Local energies of the spin-(1, ½) XXZ chain with single-ion anisotropy and a field along z

Each cell n ∈ ℤ has spins aₙ and bₙ of lengths 1 and ½ (ħ = 1), and

H = Σₙ [aˣₙbˣₙ + aʸₙbʸₙ + bˣₙaˣₙ₊₁ + bʸₙaʸₙ₊₁ + 2 (aᶻₙbᶻₙ + bᶻₙaᶻₙ₊₁) + (aᶻₙ)² − 0.5 (aᶻₙ + bᶻₙ)].

Bound the ground-state energy per cell, e, by Barta's inequality with Jastrow functions.

Bounds are rounded outwards (lower ones down, upper ones and ⟨H⟩ up). Gaps come from the printed bounds.

Turning every aₙ by π about z leaves no positive off-diagonal element. The ground state is then nonnegative, so for any ψ > 0, e is an average of the local energy Hψ/ψ per cell over configurations, and at least its minimum. For spins of length s and z component m, put ψ = φ Π √binomial(2s, s + m). A step from m to m ± 1 then contributes s ∓ m in place of a square root. A pattern lists the sites in the order a₁, b₁, a₂, … and repeats. In patterns, +, 0 and − are m = 1, 0 and −1.

For φ = 1 the local energy is 2.25 on +↑, −3.25 on +↓, −1.25 on 0↑, −0.75 on 0↓, −2.75 on −↑ and −2 on +↓0↓, and a search of all patterns finds nothing lower than −3.25.

For φ = Πₙ u^((aᶻₙ)²), lowering aᶻₙ and raising bᶻₙ multiplies φ by u^(−2aᶻₙ + 1); lowering bᶻₙ and raising aᶻₙ₊₁, by u^(2aᶻₙ₊₁ + 1) (with the values before the move).

pattern | local energy | at u = 2
+↑ | 2.25 | 2.2500
+↓ | −1.25 − 2u⁻¹ | −2.2500
0↑ | −0.25 − u | −2.2500
0↓ | 0.25 − u | −1.7500
−↑ | −0.75 − 2u⁻¹ | −1.7500
+↓0↓ | −0.5 − u⁻¹ − 0.5u | −2.0000

Each piece of the local energy depends on at most two consecutive spins, so a configuration is a path through overlapping words, and the lowest is a cycle. The table shows a few, including the lowest from a search of them all, the pattern +↓, so e ≥ −2.25.

For φ = Πₙ u^(bᶻₙ) v^((aᶻₙ)²) w^(2 (aᶻₙbᶻₙ + bᶻₙaᶻₙ₊₁)), lowering aᶻₙ and raising bᶻₙ multiplies φ by u v^(−2aᶻₙ + 1) w^(−2bᶻₙ₋₁ + 2aᶻₙ + 2aᶻₙ₊₁ − 1); lowering bᶻₙ and raising aᶻₙ₊₁, by u⁻¹ v^(2aᶻₙ₊₁ + 1) w^(−2aᶻₙ − 2aᶻₙ₊₁ + 2bᶻₙ₊₁ − 1).

pattern | local energy | at u = 5/7, v = 4/5, w = 5/7
+↑ | 2.25 | 2.2500
+↓ | −1.25 − 2uv⁻¹w⁴ | −1.71484
0↑ | −0.25 − u⁻¹v | −1.3700
0↓ | 0.25 − uv | −0.3214
−↑ | −0.75 − 2u⁻¹v⁻¹w⁴ | −1.6611
+↑−↓ | 1 − 0.5(u⁻¹v⁻¹w⁻² + uv⁻¹w⁻²) | −1.5900
0↑0↓ | −0.5(u⁻¹vw⁻² + uvw⁻²) | −1.6576
0↑−↑ | −0.5 − u⁻¹v⁻¹w² − 0.5u⁻¹vw² | −1.6786

With words of four spins, the search finds no cycle below the pattern +↓, so e ≥ −1.7149.

A matrix-product state of bond dimension 32 gives e ≤ −1.57106. Each row below optimizes one factor for every product of z components of its type, but for the conserved total, whose factor affects only ⟨H⟩ and is tuned for that. Distances count places in the order above. The factors printed above were simplified, so a row of the same type can do better. A gap is the distance to −1.57106 as a fraction of that bound's depth below the infinite-temperature energy of 2/3.

products | factors | e ≥ | gap | some lowest patterns | ⟨H⟩ in ψ | time without ⟨H⟩
one site | 2 | −2.25 | 30% | +↓, 0↑, −↑ | −0.258 | 0.01 s
pairs, distance ≤ 1 | 4 | −1.690 | 5.3% | +↓, +↑−↓, +↓−↑ | −1.285 | 0.05 s
pairs, distance ≤ 2 | 6 | −1.641 | 3.1% | +↓, +↑−↓, +↓−↑ | −1.315 | 0.03 s
pairs, distance ≤ 3 | 8 | −1.618 | 2.1% | +↓, +↓0↑0↓, 0↑0↑0↓ | −1.382 | 0.07 s
pairs, distance ≤ 4 | 10 | −1.612 | 1.8% | +↓, +↓0↑0↓, 0↑0↑0↓ | −1.388 | 0.2 s
degree ≤ 4, distance ≤ 1 | 6 | −1.665 | 4.2% | +↓, −↑, 0↑0↓ | −1.311 | 0.04 s
degree ≤ 4, distance ≤ 2 | 16 | −1.612 | 1.8% | +↓, 0↑, +↑0↓ | −1.363 | 0.1 s

So local energies and that state give −1.612 ≤ e ≤ −1.57106. The lower bound comes from the optimized factors of the row “pairs, distance ≤ 4”, by a separate certificate that is not printed. For comparison, locally translation-invariant density matrices on seven spins give e ≥ −1.57169 (2 s), a gap of 0.00063, which is 65 times narrower than the 0.04094 of local energies. Altogether, with those density matrices, −1.57169 ≤ e ≤ −1.57106.